Three lower bounds compared for a cosh-type well in three-dimensional hyperbolic space

(a) A particle in three-dimensional hyperbolic space of curvature −1 has H = −∇² + V with V = (1/4) cosh²r − 16 sech²r (ħ²/2m = 1), where r is the distance from a fixed point. E₀ is its lowest energy. Bound E₀ by a solvable potential, by a factorization and by Temple's inequality.
(b) As in (a), with V = cosh²r − 16 sech²r.

Bounds are rounded outwards (lower ones down, upper ones up), and energy variances are rounded up. Gaps, percentages and ratios of misses come from the rounded numbers as printed.

(a) The ground state has no node, so work among radial states. Here ∇²ψ = ψ″ + 2ψ′ coth r, with weight sinh²r. Put y = sech²r ∈ (0, 1], so that y′ = −2y tanh r, tanh²r = 1 − y and V = 1/(4y) − 16y.

The Pöschl–Teller potential V₀ = −414y/25 has levels eₙ = 1 − (13/5 − 2n)² for n < 13/10, and a continuum from 1. Since
  y(V − V₀ − 56/75) = 1/4 − 56y/75 + 14y²/25 = (14/25)(y − 2/3)² + 1/900 ≥ 0
min–max gives E₀ ≥ −144/25 + 56/75 = −376/75.

For real W(r), integrating ‖ψ′ + Wψ‖² by parts gives H = A†A + U, with A = d/dr + W and U = V + div W − W², where div W = W′ + 2W coth r. As A†A ≥ 0, E₀ ≥ inf U, and a number lies under U if the difference can be written with no negative term. With W = (a + by) tanh r, U = 1/(4y) + 2a − a² + (a² − 2ab + a − 16)y + (2ab − b² + 3b)y² + b²y³, and inf U is largest near a = 3.68 and b = −0.0923. For W = (92/25 − 2y/25) tanh r,
  div W = 184/25 + 92y/25 − 6y²/25 and W² = 8464/625 − 8832y/625 + 372y²/625 − 4y³/625
  U = 1/(4y) − 3864/625 + 1132y/625 − 522y²/625 + 4y³/625
  y(U + 2493/500) = 1/4 − 2991y/2500 + 1132y²/625 − 522y³/625 + 4y⁴/625 = (y − 1/2)²[(1 − y)(514/625 − 4y/625) + 129/1000] + (147/5000)(y − 9/14)² ≥ 0
so E₀ ≥ −2493/500 = −4.986.

Let E₁ be the next level in this sector. The Pöschl–Teller potential V₀ = −20y has levels eₙ = 1 − (3 − 2n)² for n < 3/2, and a continuum from 1. Since
  y(V − V₀ − 2) = 1/4 − 2y + 4y² = 4(y − 1/4)² ≥ 0
min–max gives E₁ ≥ 2. If E₁ ≥ ρ, then (H − E₀)(H − ρ) ≥ 0, so a state of mean energy η < ρ and variance σ² gives Temple's bounds η − σ²/(ρ − η) ≤ E₀ ≤ η.

For ψ = (1 − y/6)φ with φ = sech⁴r, (H + 5)ψ = (1/(4y) − 73/24 + 43y/6 − 13y²/3)φ. Averaging over the normalized φ², ⟨yⁿ⁺¹⟩/⟨yⁿ⟩ = 2(n + 3)/(2n + 9), so ⟨1/y²⟩ = 35/8, ⟨1/y⟩ = 7/4, ⟨y⟩ = 2/3, ⟨y²⟩ = 16/33, ⟨y³⟩ = 160/429 and ⟨y⁴⟩ = 128/429. Then
  ‖ψ‖² = ⟨1 − y/3 + y²/36⟩ = 1 − 2/9 + 4/297 = 235/297
  (ψ, (H + 5)ψ) = ⟨1/(4y) − 37/12 + 1105y/144 − 199y²/36 + 13y³/18⟩ = 7/16 − 37/12 + 1105/216 − 796/297 + 80/297 = 281/4752
  ‖(H + 5)ψ‖² = ⟨1/(16y²) − 73/(48y) + 7393/576 − 3295y/72 + 1399y²/18 − 559y³/9 + 169y⁴/9⟩ = 35/128 − 511/192 + 7393/576 − 3295/108 + 11192/297 − 6880/297 + 1664/297 = 2243/38016
so η = −5 + (281/4752)/(235/297) = −18519/3760 and σ² = (2243/38016)/(235/297) − (281/3760)² < 0.069. Thus E₀ ≥ −18519/3760 − 0.069/(2 + 18519/3760) > −4.9353.

So −4.9353 ≤ E₀ ≤ −4.9252, a gap of 0.094% of the zero-point energy (10.8). Numerically (uncertified) E₀ ≈ −4.93070. On the same scale the lower bounds −5.0134, −4.9860 and −4.9353 miss it by 0.77%, 0.51% and 0.043%, and the upper by 0.051%. Here Temple's inequality comes 0.0553/0.0046 ≈ 12 times closer than the factorization.

(b) Put y = sech²r ∈ (0, 1], so that y′ = −2y tanh r, tanh²r = 1 − y and V = 1/y − 16y.

The Pöschl–Teller potential V₀ = −285y/16 has levels eₙ = 1 − (11/4 − 2n)² for n < 11/8, and a continuum from 1. Since
  y(V − V₀ − 8/3) = 1 − 8y/3 + 29y²/16 = (16/9)(y − 3/4)² + 5y²/144 ≥ 0
min–max gives E₀ ≥ −105/16 + 8/3 = −187/48.

With W = (a + by) tanh r, U = 1/y + 2a − a² + (a² − 2ab + a − 16)y + (2ab − b² + 3b)y² + b²y³, and inf U is largest near a = 4.08 and b = −0.320. For W = (41/10 − y/3) tanh r,
  div W = 41/5 + 41y/10 − y² and W² = 1681/100 − 5863y/300 + 128y²/45 − y³/9
  U = 1/y − 861/100 + 2293y/300 − 173y²/45 + y³/9
  y(U + 15/4) = 1 − 243y/50 + 2293y²/300 − 173y³/45 + y⁴/9 = (y − 1/2)²[(1 − y)(163/45 − y/9) + 1121/5850] + (8/117)(y − 33/40)² ≥ 0
so E₀ ≥ −15/4 = −3.75.

The Pöschl–Teller potential V₀ = −30y has levels eₙ = 1 − (4 − 2n)² for n < 2, and a continuum from 1. Since
  y(V − V₀ − 22/3) = 1 − 22y/3 + 14y² = 14(y − 11/42)² + 5/126 ≥ 0
min–max gives E₁ ≥ −3 + 22/3 = 13/3.

For ψ = φ = sech⁴r, (H + 8)ψ = (1/y + 4y)φ. Averaging over the normalized φ², ⟨yⁿ⁺¹⟩/⟨yⁿ⟩ = 2(n + 3)/(2n + 9), so ⟨1/y²⟩ = 35/8, ⟨1/y⟩ = 7/4, ⟨y⟩ = 2/3 and ⟨y²⟩ = 16/33. Then
  (ψ, (H + 8)ψ) = ⟨1/y + 4y⟩ = 7/4 + 8/3 = 53/12
  ‖(H + 8)ψ‖² = ⟨1/y² + 8 + 16y²⟩ = 35/8 + 8 + 256/33 = 5315/264
so η = −8 + 53/12 = −43/12 and σ² = 5315/264 − (53/12)² = 991/1584. Thus E₀ ≥ −43/12 − (991/1584)/(13/3 + 43/12) = −22963/6270 > −3.663.

So −3.663 ≤ E₀ ≤ −3.583, a gap of 0.70% of the zero-point energy (11.4). Numerically (uncertified) E₀ ≈ −3.6087. On the same scale the lower bounds −3.896, −3.750 and −3.663 miss it by 2.5%, 1.2% and 0.48%, and the upper by 0.23%. Here Temple's inequality comes 0.1413/0.0543 ≈ 2.6 times closer than the factorization.